Closed-form bounds for a C₂₂H₁₆ hydrocarbon with four hexagons in the Hubbard model

The molecule is C₂₂H₁₆, with the SMILES C=Cc1ccc(-c2cccc3ccc4ccccc4c23)cc1. Its 22 carbons, numbered in that order, have one π orbital each, and the 25 bonds are 1–2–…–20, 21–22, 3–22, 6–21, 7–20, 11–20 and 14–19. The Hamiltonian is H = −t Σ hᵢⱼ + U Σ nᵢ↑nᵢ↓, where hᵢⱼ = Σσ (c†ᵢσ cⱼσ + h.c.) hops along a bond. Here t = 1 and U = 1, so energies are in units of t.

We bracket E₀, the lowest energy of this finite lattice model with 22 π electrons, from the bond graph and its spectrum. Working figures are rounded, while bounds come from interval arithmetic.

Bounds are rounded outwards (lower ones down, upper ones up), and working figures to the nearest. Gaps and percentages come from the printed bounds.

The graph is bipartite, with the 11 atoms 1, 3, 5, 7, 9, 11, 13, 15, 17, 19 and 21 on one sublattice and 11 on the other, so by Lieb's theorem the ground state has spin 0. Its adjacency matrix A has no zero eigenvalues, and the eigenvalues are ±x, where y = x² solves y¹¹ − 25y¹⁰ + 265y⁹ − … − 100 = 0. So x = 2.4963, 2.2036, 1.9629, 1.6659, 1.4142, 1.2879, 1.1133, 1, 0.8447, 0.6508 and 0.4986. Dropping the repulsion gives E₀ ≥ −2Σx ≥ −30.277.

At half filling the repulsion equals 0.5Σ(nᵢ − 1)². Give each atom all of its repulsion and half of each hop. Its d neighbours act as one orbital with hopping √d/2, so that star's lowest energy is 0.25 − √(0.0625 + d). With one of degree 1, 14 of degree 2 and seven of degree 3, E₀ ≥ −0.7808 − 14×1.1862 − 7×1.5000 = −27.8876.

Langer and Mattis's bound splits H − 5.5 by spin, into two copies of Tσ + 0.25Σsᵢ(nᵢσ − ½), where Tσ is one spin's hopping and sᵢ = 2nᵢ,−σ − 1 = ±1 is conserved. With s the diagonal matrix of those signs, each is at least −½tr√(A² + 0.0625 − 0.25(As + sA)). Changing sign on one sublattice reverses only the last term, so by concavity it can be dropped:
E₀ ≥ 5.5 − tr√(A² + 0.0625) ≈ 5.5 − 2(2.5088 + 2.2177 + 1.9788 + 1.6846 + 1.4361 + 1.3119 + 1.1410 + 1.0308 + 0.8809 + 0.6972 + 0.5578) = −25.3912, and the certified bound is E₀ ≥ −25.392.

From above, the free determinant has double occupancy 1/4 on each atom, so E₀ ≤ 5.5 − 2Σx ≤ −24.776.

The free determinant Φ can also be mixed with Σ(nᵢ↑ − ½)(nᵢ↓ − ½)Φ. Φ's bond orders pᵢⱼ = (sign A)ᵢⱼ are 0.906 (1–2), 0.413 (2–3), 0.601 (3–4), 0.693 (4–5), 0.605 (5–6), 0.388 (6–7), 0.645 (7–8), 0.543 (7–20), 0.637 (8–9), 0.697 (9–10), 0.571 (10–11), 0.506 (11–12), 0.548 (11–20), 0.774 (12–13), 0.508 (13–14), 0.575 (14–15), 0.539 (14–19), 0.707 (15–16), 0.622 (16–17), 0.703 (17–18), 0.586 (18–19) and 0.472 (19–20) up to symmetry. Before rounding, they have Σp⁴ = 4.1598 over all pairs and Σp³ = 6.1110 over bonds. By Wick's theorem the new state has norm² v = (22 + 2×4.1598)/16 = 1.8950, and lies (30.2764 + 2×6.1110)/(4v) = 5.6066 above Φ. This two-state mixture has about −24.7764 + 2.8033 − √(2.8033² + v), and gives E₀ ≤ −25.096.

With the two-state mixture, −25.392 ≤ E₀ ≤ −25.096, a gap of 1.2% of that state's binding energy from separate atoms. The ground state is also a trial state at any other U′, with energy E₀ + (U′ − 1)D, where D = Σ⟨nᵢ↑nᵢ↓⟩. Langer and Mattis's bound is −27.684 at U′ = 0.5 and −21.599 at U′ = 2, so (−21.599 + 25.096)/1 ≤ D ≤ (−25.096 + 27.684)/0.5. The mean double occupancy D/22 therefore lies between 0.158 and 0.236.